Making a bootstrap see the offset charge of two capacitively coupled Josephson junctions

Superconducting islands 1 and 2 and the ground, 0, are joined by the junctions 1–2 and 2–0. A junction of the default area, 1, has capacitance C and Josephson energy 1, in units of e²/2C. A further capacitance C joins each of 1–0 and 2–0. H = 4(n − g)ᵀc⁻¹(n − g) + V, where c is the capacitance matrix in units of C, nⱼ = −i ∂/∂φⱼ counts Cooper pairs, with no cut-off, the offset charges are g = (0.5, 0), and
  V = −cos φ₂ − cos(φ₁ − φ₂).
Bound the ground energy E₀.

Bounds, including those on the charging energy, ε and the shift, are rounded outwards (lower ones down, upper ones up). Gaps and percentages come from the printed numbers.

Here c = [2, −1; −1, 3], so the charging energy at g = 0 is 2.4n₁² + 1.6n₁n₂ + 1.6n₂². With the offsets it is 2.4n₁² + 1.6n₁n₂ + 1.6n₂² − 2.4n₁ − 0.8n₂ + 0.6. With uⱼ = exp(iφⱼ), n − g has the same commutators as n, so squares alone can't prove more than the ground energy at g = 0. But charges are integers, which makes each of these products P nonnegative:
  n₁(n₁ − 1), n₂(n₂ − 1), (n₁ + n₂)(n₁ + n₂ − 1), (n₁ − n₂)(n₁ − n₂ − 1)

Subtracting
  1.2n₁(n₁ − 1) + 0.5(n₁ + n₂)(n₁ + n₂ − 1)
leaves the charging energy 0.7n₁² + 0.6n₁n₂ + 1.1n₂² − 0.7n₁ − 0.3n₂ + 0.6, which is at least 0.425 for all real n. Its offset can only raise the energy, so E₀ ≥ 0.425 + min ε, where ε is the local energy of any exp F under 0.7n₁² + 0.6n₁n₂ + 1.1n₂² + V. Take
  F = 0.4 cos φ₂ + 0.4 cos(φ₁ − φ₂)
  ∂₁F = −0.4 sin(φ₁ − φ₂)
  ∂₂F = −0.4 sin φ₂ + 0.4 sin(φ₁ − φ₂)
  ε = −0.184 − 0.128 cos φ₁ − 0.56 cos φ₂ − 0.52 cos(φ₁ − φ₂) + 0.088 cos 2φ₂ + 0.128 cos(φ₁ − 2φ₂) + 0.096 cos(2φ₁ − 2φ₂)
A sum of squares proves ε ≥ −1.1, so E₀ ≥ −0.675. With more harmonics,
  F = 0.23 cos φ₁ + 0.6 cos φ₂ + 0.55 cos(φ₁ − φ₂) − 0.03 cos 2φ₂ − 0.02 cos(φ₁ − 2φ₂) − 0.02 cos(2φ₁ − 2φ₂)
  ε = −0.401735 − 0.10688 cos φ₁ − 0.329 cos φ₂ + 0.016595 cos 2φ₁ + 0.0678 cos(φ₁ + φ₂) − 0.3322 cos(φ₁ − φ₂) + 0.06646 cos 2φ₂ + 0.0698 cos(2φ₁ − φ₂) − 0.00414 cos(φ₁ + 2φ₂) + 0.19382 cos(φ₁ − 2φ₂) − 0.0396 cos 3φ₂ + 0.08504 cos(2φ₁ − 2φ₂) − 0.0492 cos(φ₁ − 3φ₂) + 0.00198 cos 4φ₂ − 0.00368 cos(3φ₁ − 2φ₂) − 0.0412 cos(2φ₁ − 3φ₂) + 0.00228 cos(φ₁ − 4φ₂) − 0.0264 cos(3φ₁ − 3φ₂) + 0.0027 cos(2φ₁ − 4φ₂) + 0.0016 cos(3φ₁ − 4φ₂) + 0.00096 cos(4φ₁ − 4φ₂)
Now ε ≥ −0.86, so E₀ ≥ −0.435. On the charge states (0, 0), (0, 1), (1, −1), (1, 0), (1, 1),
  H = [0.6, −0.5, −0.5, 0, 0; −0.5, 1.4, 0, −0.5, 0; −0.5, 0, 1.4, −0.5, 0; 0, −0.5, −0.5, 0.6, −0.5; 0, 0, 0, −0.5, 3],
and the vector (0.89, 0.63, 0.63, 1, 0.16) gives E₀ ≤ −0.10.

Level L imposes ⟨O†O⟩ ≥ 0 on products of up to L of V's exponentials, or up to L − 1 and one charge, and ⟨O†PO⟩ ≥ 0 on products of up to L − 1. The duals are checked exactly. The gap is the distance to the best upper bound, relative to the shift E₀(g) − E₀(0) ≈ 0.267.

L | free moments | lower bound without P | with P | gap | seconds
1 | 15 | −0.70 | −0.52 | 1.2 | 0.03
2 | 67 | −0.489 | −0.232 | 0.097 | 0.2
3 | 167 | −0.4745 | −0.2109 | 0.018 | 2
4 | 315 | −0.4736 | −0.2073 | 0.0049 | 22

A trial state with all |nⱼ| ≤ 15 gives E₀ ≤ −0.2060. At g = 0, the last bound without P and a similar trial state put E₀(0) in [−0.4736, −0.47353], so the shift lies in [0.26623, 0.26760]. At level 2 the heaviest term with P is about 1.2 O†PO, with P = n₁(n₁ − 1) and O ≈ 1 − 0.1u₁u₂⁻¹ − 0.1u₁⁻¹u₂, rounded to tenths and without any smaller terms.

kept at level 3 (selected cases) | lower bound | part of the full gain
no P | −0.4745 | 0%
only ⟨P⟩ ≥ 0 | −0.3239 | 57.1%
⟨O†PO⟩ with up to one exponential | −0.2209 | 96.2%
only single islands' P | −0.2681 | 78.3%
only P = n₁(n₁ − 1) | −0.2681 | 78.3%
only P = n₂(n₂ − 1) | −0.4745 | 0%
only P = (n₁ + n₂)(n₁ + n₂ − 1) | −0.3853 | 33.8%
everything | −0.2109 | 100%

The last optimum without P has ⟨n⟩ = g, and its least ⟨P⟩ is ⟨n₁(n₁ − 1)⟩ = −0.17, which no integer charge allows.

As the first offset varies:

g₁ | E₀, from level 3 and a trial state
0 | [−0.47443, −0.47353]
0.1 | [−0.4573, −0.4560]
0.2 | [−0.4069, −0.4054]
0.3 | [−0.3303, −0.3289]
0.4 | [−0.2487, −0.2466]